Intermediate Hamiltonians for a sum of inverse powers

In the continuum in three dimensions, H = −∇² + V(r) (ħ = 1, mass ½), with V(r) = −6/r + 6/r⁴. Bound the lowest level E with ℓ = 2 and with ℓ = 3, by splitting off a solvable Coulomb Hamiltonian H₀ and projecting the rest on N functions. Errors, in brackets, are relative to the binding energy.

Bounds are rounded outwards (lower ones down, upper ones up), and the Sturmians' κ and Z in the safe direction. Errors come from the printed numbers.

Write H = H₀ + W with W > 0. By Cauchy–Schwarz, W ≥ Σ|i⟩(B⁻¹)ᵢⱼ⟨j| for any N functions, where Bᵢⱼ = ⟨i|1/W|j⟩. Bazley takes H₀'s lowest eigenstates, so the levels are bounded below by those of an N×N matrix, but capped at the first level of H₀ that is left out. Ritz's upper bound uses ⟨i|W|j⟩ in place of B⁻¹. Integrals and eigenvalues are enclosed in interval arithmetic, and errors are measured from the middle of a validated node count's interval. The tables give that matrix's lowest eigenvalue, the cap, and the resulting bounds.

For ℓ = 2, −0.8776647 < E < −0.8776646, and the next level is between −0.5072 and −0.5071. The base potential −6/r leaves W = 6/r⁴. H₀'s levels begin −1, −9/16 and −0.36, and its first two reduced radial functions are r³e^(−r) and (1 − r/4)r³e^(−3r/4). In the first, ⟨1/W⟩ = 52.5, whose inverse 0.0190476 replaces ⟨W⟩ = 4/15 ≈ 0.266667. For N = 2, with normalized functions, B ≈ [[52.50000, −101.0074], [−101.0074, 746.6667]] and B⁻¹ ≈ [[0.0257493, 0.00348331], [0.00348331, 0.00181050]].
N | matrix's lowest | cap | lower | Ritz | lower, next level
1 | −0.9810 | −9/16 | −0.981 (12%) | −0.733 (16%) | −0.563 (11%)
2 | −0.9743 | −0.36 | −0.975 (11%) | −0.815 (7.1%) | −0.561 (11%)
3 | −0.97102 | −1/4 | −0.972 (11%) | −0.827 (5.8%) | −0.560 (10%)
4 | −0.9692 | −9/49 | −0.970 (11%) | −0.831 (5.3%) | −0.560 (10%)
6 | −0.9672 | −1/9 | −0.968 (10%) | −0.836 (4.7%) | −0.559 (10%)

The deeper base −14/r, tuned for N = 6, has the levels −49/9, −49/16 and −1.96. In its lowest state, ⟨1/W⟩ ≈ 0.150598, whose inverse 6.64019 replaces ⟨W⟩ = 17164/1215 ≈ 14.1267. For N = 2, with normalized functions, B ≈ [[0.150598, −0.0708331], [−0.0708331, 0.359199]] and B⁻¹ ≈ [[7.31904, 1.44330], [1.44330, 3.06859]].
N | matrix's lowest | cap | lower | Ritz | lower, next level
1 | 1.196 | −49/16 | −3.07 (250%) | 8.69 (1090%) | −3.07 (505%)
2 | −0.7789 | −1.96 | −1.96 (123%) | −0.688 (22%) | −1.96 (286%)
3 | −0.876728 | −49/36 | −1.362 (55%) | −0.8754 (0.26%) | −1.362 (169%)
4 | −0.8776911 | −1 | −1.000 (14%) | −0.87748 (0.021%) | −1.000 (97%)
6 | −0.8776913 | −49/81 | −0.877692 (0.0031%) | −0.87752 (0.016%) | −0.605 (19%)
The cap sets the lower bound on E at N = 1, 2, 3 and 4.

Bound Coulomb states are not complete, but the Sturmians Sₙ, which are r³ e^(−κr) times Laguerre polynomials orthonormal in the weight 1/r, are. With a base −Z/r, they make H₀ + κ² diagonal, with entries 2κ(n + 3) − Z for n = 0, 1, …. Projecting W on Sₙ/r then proves E ≥ −κ² if that diagonal plus B⁻¹ is positive, and no omitted entry is negative. Any Z ≥ 6 keeps W positive, and Z is taken about as large as the omitted entries allow. The Ritz column uses its own κ, at which −κ² is its result. For N = 1, κ = 0.9404 and Z = 7.5 give the entries −1.8576 and 0.0232, and B⁻¹ ≈ 1.85807 lifts the first to 0.00047. For N = 2, κ = 0.93751 and Z = 9.3 give the entries −3.67494, −1.79992 and 0.0751. Then B ≈ [[0.269049911, −0.0300893030], [−0.0300893030, 0.260027607]], and the sum [[0.09057245, 0.4357293], [0.4357293, 2.096246]] has determinant 2.1×10⁻⁶.
N | κ | Z | lower | Sturmian Ritz | time
1 | 0.9404 | 7.5 | −0.8844 (0.77%) | −0.813 (7.4%) | 80 ms
2 | 0.93751 | 9.3 | −0.8790 (0.15%) | −0.865 (1.4%) | 0.3 s
3 | 0.93699 | 11.2 | −0.87796 (0.034%) | −0.8745 (0.36%) | 0.4 s
4 | 0.936875 | 13.1 | −0.877735 (0.0080%) | −0.87688 (0.089%) | 0.4 s
6 | 0.936849 | 16 | −0.877687 (0.0025%) | −0.87750 (0.019%) | 0.8 s
From below, six Sturmians beat the best result with six bound states.

For ℓ = 3, −0.54717673 < E < −0.54717672, and the next level is between −0.35141 and −0.35140. With the base −6/r, H₀'s levels begin −9/16, −0.36 and −1/4, and its first two reduced radial functions are r⁴e^(−3r/4) and (1 − 3r/20)r⁴e^(−3r/5). In the first, ⟨1/W⟩ = 3520/9 ≈ 391.111, whose inverse 0.00255682 replaces ⟨W⟩ = 81/4480 ≈ 0.0180804. For N = 2, with normalized functions, B ≈ [[391.111, −633.811], [−633.811, 3628.47]] and B⁻¹ ≈ [[0.00356635, 0.000622960], [0.000622960, 0.000384415]].
N | matrix's lowest | cap | lower | Ritz | lower, next level
1 | −0.5599 | −0.36 | −0.560 (2.3%) | −0.5444 (0.51%) | −0.3600 (2.4%)
2 | −0.5589 | −1/4 | −0.559 (2.2%) | −0.5452 (0.36%) | −0.3597 (2.4%)
3 | −0.5584 | −9/49 | −0.559 (2.2%) | −0.5454 (0.32%) | −0.3594 (2.3%)
4 | −0.5581 | −9/64 | −0.559 (2.2%) | −0.5456 (0.29%) | −0.3593 (2.2%)
6 | −0.5577 | −0.09 | −0.558 (2.0%) | −0.5457 (0.27%) | −0.3591 (2.2%)

The deeper base −14/r, tuned for N = 6, has the levels −49/16, −1.96 and −49/36. In its lowest state, ⟨1/W⟩ ≈ 0.304012, whose inverse 3.28934 replaces ⟨W⟩ = 2583/640 ≈ 4.03594. For N = 2, with normalized functions, B ≈ [[0.304012, −0.101530], [−0.101530, 0.553786]] and B⁻¹ ≈ [[3.50388, 0.642395], [0.642395, 1.92353]].
N | matrix's lowest | cap | lower | Ritz | lower, next level
1 | 0.2268 | −1.96 | −1.96 (258%) | 0.98 (279%) | −1.96 (458%)
2 | −0.4829 | −49/36 | −1.362 (149%) | −0.446 (18%) | −1.37 (290%)
3 | −0.54506 | −1 | −1.000 (83%) | −0.5429 (0.78%) | −1.000 (185%)
4 | −0.54718664 | −49/64 | −0.766 (40%) | −0.547132 (0.0082%) | −0.766 (118%)
6 | −0.5471907 | −0.49 | −0.547191 (0.0026%) | −0.547141 (0.0065%) | −0.490 (39%)
The cap sets the lower bound on E at N = 1, 2, 3 and 4.

With Sturmians, the entries are 2κ(n + 4) − Z. For N = 1, κ = 0.74016 and Z = 7.4 give the entries −1.47872 and 0.0016, and B⁻¹ ≈ 1.478788 lifts the first to 0.000068. For N = 2, κ = 0.73985 and Z = 8.8 give the entries −2.8812, −1.4015 and 0.0782. Then B ≈ [[0.34681417, −0.0098957049], [−0.0098957049, 0.34153390]], and the sum [[0.0045743, 0.083613], [0.083613, 1.5289]] has determinant 2.5×10⁻⁶.
N | κ | Z | lower | Sturmian Ritz | time
1 | 0.74016 | 7.4 | −0.54784 (0.12%) | −0.5452 (0.36%) | 90 ms
2 | 0.73985 | 8.8 | −0.54738 (0.037%) | −0.54644 (0.13%) | 0.2 s
3 | 0.739763 | 10.3 | −0.547250 (0.013%) | −0.54683 (0.063%) | 0.3 s
4 | 0.739734 | 11.8 | −0.547207 (0.0055%) | −0.54699 (0.034%) | 0.4 s
6 | 0.7397181 | 14.7 | −0.5471829 (0.0011%) | −0.547127 (0.0091%) | 0.8 s
From below, six Sturmians beat the best result with six bound states.